The hyperfine ground state of a copper complex with 18 nuclei

A spin 1/2, S₁, has H = Σ A S₁·I (model values, MHz) with 1 × ⁶³Cu (I = 3/2, A = 60), 1 × ³⁵Cl (I = 3/2, A = 40), 2 × ³¹P (I = 1/2, A = 24), 4 × ¹⁴N (I = 1, A = 20), 8 × ¹⁴N (I = 1, A = 15) and 2 × ¹⁴N (I = 1, A = 12). Bound the lowest energy E₀.

Bounds are rounded outwards (lower ones down, upper ones up), term by term in the sums for δ. Errors come from the printed bounds.

E₀ is at least the sum of the minima of H's parts, and for spins a ≤ b a dot product lies between −a(b+1) and ab. Nucleus by nucleus, E₀ ≥ −60×(1/2)×(3/2 + 1) − 40×(1/2)×(3/2 + 1) − 2×24×(1/2)×(1/2 + 1) − 4×20×(1/2)×(1 + 1) − 8×15×(1/2)×(1 + 1) − 2×12×(1/2)×(1 + 1) = −385.

Call the groups' total spins S₂ to S₇. A star of bonds has no sign problem, so by Perron–Frobenius the ground state has each at its largest size, K = 3/2 for S₂, 3/2 for S₃, 2×1/2 = 1 for S₄, 4×1 = 4 for S₅, 8×1 = 8 for S₆ and 2×1 = 2 for S₇. Lieb–Mattis gives its total spin, S = |3/2 + 3/2 + 1 + 4 + 8 + 2 − 1/2| = 35/2. The collinear state gives E₀ ≤ −(1/2)×(60×3/2 + 40×3/2 + 24×1 + 20×4 + 15×8 + 12×2) = −199, and group by group E₀ ≥ −60×(1/2)×(3/2 + 1) − 40×(1/2)×(3/2 + 1) − 24×(1/2)×(1 + 1) − 20×(1/2)×(4 + 1) − 15×(1/2)×(8 + 1) − 12×(1/2)×(2 + 1) = −284.5.

Slice the couplings into nested layers, each with one coupling to a sum of spins S(…):
  20 S₁·S₂ ≥ −20×(1/2)×(3/2 + 1) = −25
  16 S₁·S(2,3) ≥ −16×(1/2)×(3 + 1) = −32
  4 S₁·S(2,3,4) ≥ −4×(1/2)×(4 + 1) = −10
  5 S₁·S(2,3,4,5) ≥ −5×(1/2)×(8 + 1) = −22.5
  3 S₁·S(2…6) ≥ −3×(1/2)×(16 + 1) = −25.5
  12 S₁·S(2…7) ≥ −12×(1/2)×(18 + 1) = −114
So E₀ ≥ −229.

For spin 1/2 and A > 0 the ground state has every group up and the central spin down, mixed with single flip-flops. Its energy is −ΣAK/2 − δ, where the secular equation reads δ = Σ A²K/(2ΣAK + 2δ − A). Here 2ΣAK = 796 and A²K = 60²×3/2 = 5400, 40²×3/2 = 2400, 24²×1 = 576, 20²×4 = 1600, 15²×8 = 1800, 12²×2 = 288. The right side falls with δ, so upper and lower bounds alternate, starting from half the largest A:
  δ ≤ 30 gives δ ≥ 5400/796 + 2400/816 + 576/832 + 1600/836 + 1800/841 + 288/844 ≥ 6.78 + 2.94 + 0.69 + 1.91 + 2.14 + 0.34 = 14.8
  δ ≥ 14.8 gives δ ≤ 5400/765.6 + 2400/785.6 + 576/801.6 + 1600/805.6 + 1800/810.6 + 288/813.6 ≤ 7.06 + 3.06 + 0.72 + 1.99 + 2.23 + 0.36 = 15.42
  δ ≤ 15.42 gives δ ≥ 5400/766.84 + 2400/786.84 + 576/802.84 + 1600/806.84 + 1800/811.84 + 288/814.84 ≥ 7.041 + 3.05 + 0.717 + 1.983 + 2.217 + 0.353 = 15.361
  δ ≥ 15.361 gives δ ≤ 5400/766.722 + 2400/786.722 + 576/802.722 + 1600/806.722 + 1800/811.722 + 288/814.722 ≤ 7.043 + 3.051 + 0.718 + 1.984 + 2.218 + 0.354 = 15.368
So E₀ ≥ −(796/4 + 15.368) = −214.368, and E₀ ≤ −214.361.

From above, couple spins of sizes a and b to c (a ⊗ b → c), step by step. In a coupled state Sᵢ acts as gᵢS(X) (projection theorem), with g = 1 at first. Joining X to Y adds the energy G times the product S(X)·S(Y), where G = Σ A gᵢgⱼ over the bonds between them:
  Align S(2…7) to 18: g = 1/18 for spin 1, 1/12 for spin 3/2, 1/9 for spin 2, 2/9 for spin 4 and 4/9 for spin 8.
  S₁ with S(2…7), 1/2 ⊗ 18 → 35/2: product (323.75 − 0.75 − 342)/2 = −9.5, G = 60×(1/12) + 40×(1/12) + 24×(1/18) + 20×(2/9) + 15×(4/9) + 12×(1/9) = 199/9, energy −3781/18.
So E₀ ≤ −3781/18, with S = 35/2.

Diagonalizing 7 states certifies −214.3654 ≤ E₀ ≤ −214.3653 MHz. Measured from the upper end, and relative to the 15.3653 that it gains below the collinear state, the errors are 1111% for nuclei, 456% for groups, 95.2% for layers, 0.018% for δ's lower bound on E₀ and 28% for the coupled state. At total Sᶻ = 35/2, ⟨Sᶻ⟩ ≈ −0.462 for S₁, 1.482 for S₂, 1.493 for S₃, 0.998 for S₄, 3.995 for S₅, 7.995 for S₆ and 1.999 for S₇.